Effective mass along ∇z from the ground state's density, in a tetragonal lattice with space group P4₂/ncm

In the infinite continuum, H = −∇² + (∇²√ρ)/√ρ has ground state √ρ, where

ρ = 1 + 0.6 C₁ − 0.4 C₂
C₁ = cos x cos y cos z
C₂ = sin x sin 2z + sin y sin 2z

The coordinates are the phases of the reciprocal basis vectors, in which ∇² = ∂x² + ∂y² + 0.75∂z². For small k along ∇z the lowest band is φ|k|². Bound φ = m/m*, which is also a mean-field condensate's superfluid fraction at this density.

Bounds are rounded outwards (lower ones down, upper ones up). Percentages come from the printed numbers.

For periodic u, the state √ρ exp(iκ(z + u)) has energy κ²J, where J = ⟨ρ|∇(z + u)|²⟩ is a mean over the cell. The best u is exact to order κ², so φ = min J/0.75. Subdividing the cell proves 0.19 ≤ ρ ≤ 1.81, so φ ≥ 0.19. By Cauchy–Schwarz, any conserved current also gives a lower bound. A uniform one gives φ ≥ 1/⟨1/ρ⟩ ≥ 0.83, and straight streamlines (Leggett) the mean of each line's harmonic mean, φ ≥ 0.84. At fixed z, ρ averages to 1, so no u(z) improves on φ ≤ 1.

Any u has a residual r = ∇·ρ∇(z + u), and correcting it would lower J by exactly ⟨r (−∇·ρ∇)⁻¹ r⟩. Replacing ρ there by its extremes puts the minimum between J − R/0.19 and J − R/1.81, where R = ⟨r (−∇²)⁻¹ r⟩. These ten waves are needed, with −∇²f = tf:

wave | t | mean square
f₁ = cos x cos y sin z | 2.75 | 1/8
f₂ = sin x cos 2z + sin y cos 2z | 4 | 1/2
f₃ = sin 2z | 3 | 1/2
f₄ = sin 2x cos y cos z + cos x sin 2y cos z | 5.75 | 1/4
f₅ = cos 2x sin 2z + cos 2y sin 2z | 7 | 1/2
f₆ = cos 2x cos 2y sin 2z | 11 | 1/8
f₇ = sin 2x cos y cos 3z + cos x sin 2y cos 3z | 11.75 | 1/4
f₈ = sin 4z | 12 | 1/2
f₉ = sin x sin y sin 4z | 14 | 1/8
f₁₀ = cos 2x sin 4z + cos 2y sin 4z | 16 | 1/2

∇z·∇C₁ = −0.75 f₁ and ∇z·∇C₂ = 1.5 f₂. So u = 0 has r = −0.45 f₁ − 0.6 f₂ and R = 0.45²×(1/8)/2.75 + 0.6²×(1/2)/4 ≈ 0.05420, giving 0.619 ≤ φ ≤ 0.961, which gains nothing from below. Next vary u in f₁ and f₂.

−∇·(C₁∇f₁) = (3/16) f₃ + (7/16) f₅ + (11/16) f₆
−∇·(C₂∇f₁) = (9/16) f₄ − (21/16) f₇
−∇·(C₁∇f₂) = (7/8) f₄ + (13/8) f₇
−∇·(C₂∇f₂) = 3 f₈ + 7 f₉ − 2 f₁₀

With coefficients c₁ and c₂, J = 0.75 + 0.1125 c₁ + 0.6 c₂ + 0.34375 c₁² + 2 c₂². Near its minimum, u = −0.16 f₁ − 0.15 f₂ has J ≈ 0.6958 and
r = −0.01 f₁ + 0.018 f₃ + 0.04275 f₄ + 0.042 f₅ + 0.066 f₆ + 0.23025 f₇ − 0.18 f₈ − 0.42 f₉ + 0.12 f₁₀.
Then R ≈ 0.00482 (its largest parts being 33% from f₉, 28% from f₈ and 23% from f₇), so 0.893 ≤ φ ≤ 0.925. The best u has the symmetry of ∇z·∇ρ, and all such waves up to a cutoff give:

symmetrized waves in u | J/0.75 ≤ | φ ≥ | φ ≤ | width/(1 − φ) | time
4 with t ≤ 4 | 0.928 | 0.894 | 0.925 | 38% | 0.9 ms
9 with t ≤ 8 | 0.928 | 0.894 | 0.924 | 37% | 3 ms
20 with t ≤ 13 | 0.924 | 0.906 | 0.922 | 20% | 4 ms
46 with t ≤ 25 | 0.9204 | 0.9161 | 0.9199 | 4.7% | 4 ms
103 with t ≤ 44 | 0.91934 | 0.91864 | 0.91927 | 0.78% | 6 ms
233 with t ≤ 77 | 0.919160 | 0.919082 | 0.919152 | 0.087% | 27 ms
513 with t ≤ 133.75 | 0.9191383 | 0.9191314 | 0.9191376 | 0.0077% | 38 ms

So 1.0879763 ≤ m*/m ≤ 1.0879838. Second order in ρ − 1 gives 1 − 0.05420/0.75, which is provably too high, by about 11% of 1 − φ. Along ∇x, φ lies in [0.9716, 0.9717], so that direction is lighter.

Changing the modulation gives:

ρ | second order | certified φ
1 + 0.3 C₁ − 0.2 C₂ | 0.9819 | [0.9815, 0.9816]
1 − 0.4 C₂ | 0.9400 | [0.9342, 0.9343]
1 + 0.6 C₁ | 0.9877 | [0.9873, 0.9874]